Si–H stretches of diiodosilane with 2 quanta

In diiodosilane (SMILES I[SiH2]I), take 2 Si–H bonds that share their Si atom, and no other motion. With Δrᵢ a bond's extension and Morse parameters a = 1.49 Å⁻¹, let xᵢ = aᵢΔrᵢ ∈ ℝ, pᵢ = −i∂/∂xᵢ and yᵢ = 1 − exp(−xᵢ). Masses, angles and B3LYP/def2-SVP force constants, rounded, give in cm⁻¹

H = 38.5(p₁² + p₂²) − 0.99p₁p₂ + 33100(y₁² + y₂²) + 340y₁y₂.

With eigenvalues E₀ ≤ E₁ ≤ … counted by multiplicity, enclose the cluster E₃ to E₅, in which the bonds share 2 quanta. All claims are about this model, not about experiment.

Bounds, including derived ones and the highest Ritz value, are rounded outwards (lower ones down, upper ones up), and the fraction paid for each cross term is rounded up. Percentages come from the printed numbers.

Uncoupled, the Morse levels are 2257.742(v + ½) − 38.5(v + ½)². In products of those states the cluster's diagonal energies are 6523.5 for |20⟩, |02⟩; 6600.9 for |11⟩. Moving one quantum gives elements such as ⟨20|H|11⟩ = −11.4; for harmonic bonds 1 and 2 with a single quantum it would be −0.495·29.32 + 170/29.32 = −8.7, where 29.32 is √(33100/38.5). The eigenvalues of this block are the usual local-mode estimate, and are not bounds.

To count levels, pay for each cross term out of its two squares (2|ab| ≤ a² + b²). That leaves 0.987 of the pᵢ² terms and 0.994 of the yᵢ² terms, so H is at least a sum of Morse oscillators with levels 2236.280(v + ½) − 37.9995(v + ½)². It gives E₃ ≥ 6461.8, which is 57.9 too low. But it has just 6 states with at most 2 quanta, and the lowest of the others, |03⟩, proves E₆ ≥ 8470.1.

That is 1866 above the highest Ritz value in those 6 products, 6604.16, so Temple's inequality, with that Ritz vector's variance, gives E₅ ≥ 6603.35. For the other levels it would divide by spacings inside the cluster. Lehmann's method needs only the outer gap: if (H − λ)(H − 8470.1) is negative on a j-dimensional space, then E_(6−j) > λ. The table gives the distance between Lehmann's and Ritz's bounds before rounding (but with their floating-point margins), for three levels and for the widest in the cluster, which is also given relative to the cluster's spread of 84.1.

quanta in the basis | functions | E₀ | E₃ | E₅ | widest | widest/spread | time
≤ 2 | 6 | 0.0044 | 0.59 | 0.80 | 0.80 | 0.95% | 20 ms
≤ 4 | 15 | 2.0×10⁻⁵ | 0.075 | 0.067 | 0.075 | 0.089% | 20 ms
≤ 6 | 28 | 2.0×10⁻⁷ | 0.00078 | 0.00056 | 0.00078 | 0.00093% | 20 ms
≤ 8 | 45 | 2.9×10⁻⁸ | 1.1×10⁻⁵ | 8.3×10⁻⁶ | 1.1×10⁻⁵ | 1.3×10⁻⁵% | 30 ms

The best enclosures are 2238.50129 ≤ E₀ ≤ 2238.50130 and the following. The last column is the Ritz state's weight on products with all quanta in one bond, uncertified.

level | enclosure | block's eigenvalue | which is | weight
E₃ | [6519.72180, 6519.72182] | 6519.986 | too high | 0.96
E₄ | [6523.48805, 6523.48807] | 6523.753 | too high | 1.00
E₅ | [6603.80600, 6603.80602] | 6604.070 | too high | 0.04

The same calculation encloses the lower clusters. The lowest 2 levels of a cluster span [16.545, 16.547] with 1 quantum and [3.7662, 3.7663] with 2. So for these Si–H bonds the span provably shrinks from 1 to 2 quanta.

Gaps and ratios use the printed bounds unless stated. Intermediate decimals and uncertified values are each rounded from full precision.